An electron in a layer with an electric field and a Neumann wall: Temple and Lehmann bounds

In effective atomic units, H = −½ d²/dz² + ½z acts in the 1D continuum region 0 < z < 3, with ψ = 0 at z = 0 and ∂ψ/∂z = 0 at z = 3. The electric force is 0.5, towards the left wall. Enclose E, the second level.

Bounds, including intermediate ones, are rounded outwards (lower ones down, upper ones up). Gaps and percentages come from the printed numbers.

If E < ρ ≤ E₃, the third level, then (H − E)(H − ρ) ≥ 0. That gives Temple's E ≥ ⟨H⟩ − variance/(ρ − ⟨H⟩) whenever ⟨H⟩ < ρ. Since ½z ≥ 0, and the third level without it is at least 3.426, E₃ ≥ 3.426. Rounding down, take ρ = 3.4.

Put z = 3x and write ψ = f(x). On 0 < x < 1,
  Hf = [−f″ + 27x f]/18.
The measure is dx, and f needs f(0) = 0 and f′(1) = 0. The first four basis functions are
  f₁ = 2x − x²,  Hf₁ = 1/9 + 3x² − (3/2)x³
  f₂ = 3x² − 2x³,  Hf₂ = −1/3 + (2/3)x + (9/2)x³ − 3x⁴
  f₃ = 4x³ − 3x⁴,  Hf₃ = −(4/3)x + 2x² + 6x⁴ − (9/2)x⁵
  f₄ = 5x⁴ − 4x⁵,  Hf₄ = −(10/3)x² + (40/9)x³ + (15/2)x⁵ − 6x⁶
i, j | ⟨fᵢ, fⱼ⟩ | ⟨fᵢ, Hfⱼ⟩ | ⟨Hfᵢ, Hfⱼ⟩
1, 1 | 8/15 | 337/540 | 4381/5670
1, 2 | 13/30 | 673/1260 | 57/80
2, 2 | 13/35 | 52/105 | 5581/7560
1, 3 | 38/105 | 2339/5040 | 369/560
2, 3 | 9/28 | 757/1680 | 1073/1512
3, 3 | 2/7 | 179/420 | 15101/20790
1, 4 | 13/42 | 1237/3024 | 3071/5040
2, 4 | 71/252 | 2063/5040 | 28099/41580
3, 4 | 23/90 | 5531/13860 | 6031/8316
4, 4 | 23/99 | 9571/24948 | 20465/27027

The 2×2 secular equation 5460ε² − 17472ε + 12581 = 0 has roots 1.0943 and 2.1058 (rounded up), so E ≤ 2.1058. Lehmann's vector, which maximizes the Temple bound, is near
  f = 3f₁ − 4f₂ = 6x − 15x² + 8x³,
  Hf = 5/3 − (8/3)x + 9x² − (45/2)x³ + 12x⁴,
with ⟨H⟩ = 101/48 ≈ 2.10417 and variance 0.43051. Subtracting 0.43051/1.2958 ≈ 0.33223 gives E ≥ 1.771.
The 3×3 secular equation 152064ε³ − 1174176ε² + 2548512ε − 1580351 = 0 has roots 1.0912, 2.1045 and 4.5260 (rounded up), so E ≤ 2.1045. Lehmann's vector is near
  f = 3f₁ − f₂ − 4f₃ = 6x − 6x² − 14x³ + 12x⁴,
  Hf = 2/3 + (14/3)x + x² − 9x³ − 21x⁴ + 18x⁵,
with ⟨H⟩ = 307/144 ≈ 2.132 and variance 0.2205. Subtracting 0.2205/1.268 ≈ 0.174 gives E ≥ 1.958.
The 4×4 secular equation ε⁴ − 16.35036ε³ + 82.52500ε² − 151.7770ε + 87.14718 ≈ 0 has roots 1.0899, 2.0755, 4.3716 and 8.8136 (rounded up), so E ≤ 2.0755. Lehmann's vector is near
  f = 11f₁ + 4f₂ − 39f₃ + 19f₄ = 22x + x² − 164x³ + 212x⁴ − 76x⁵,
  Hf = −1/9 + (164/3)x − (325/3)x² + (1547/18)x³ − 246x⁴ + 318x⁵ − 114x⁶,
with ⟨H⟩ ≈ 2.076726 and variance 0.0071981. Subtracting 0.0071981/1.3233 ≈ 0.005440 gives E ≥ 2.07128.

More polynomials close the gap, which is given relative to Δ = E₃ − E ≈ 2.13:
functions | Ritz upper | Temple with Ritz's vector | Lehmann lower | gap/Δ | seconds
2 | 2.11 | 1.76 | 1.77 | 0.16 | 0.003
3 | 2.11 | 1.82 | 1.97 | 0.066 | 0.005
4 | 2.0755 | 2.0689 | 2.0713 | 0.0020 | 0.005
5 | 2.0749 | 2.0702 | 2.0729 | 9.4e-4 | 0.006
7 | 2.0747087 | 2.0747056 | 2.0747075 | 5.6e-7 | 0.009
9 | 2.074708653 | 2.074708624 | 2.074708639 | 6.6e-9 | 0.01

The lower bound that each floor gives, with four functions (the last is min Hψ/ψ for a polynomial with two nodes):
floor | ρ | Lehmann
potential's minimum | 3.426 | 2.07149
local energy | 4.2 | 2.07418
At ρ = 3.4, raising the lower bound from 2.0713 to 2.074708639 closes 81% of the 4-function gap.

Local-energy bounds on the same level as the outer wall moves:
outer wall's z | lower | upper
2.1 | 3.0779 | 3.0780
2.7 | 2.2639 | 2.2640
3 | 2.0747 | 2.0748
3.9 | 1.9134 | 1.9135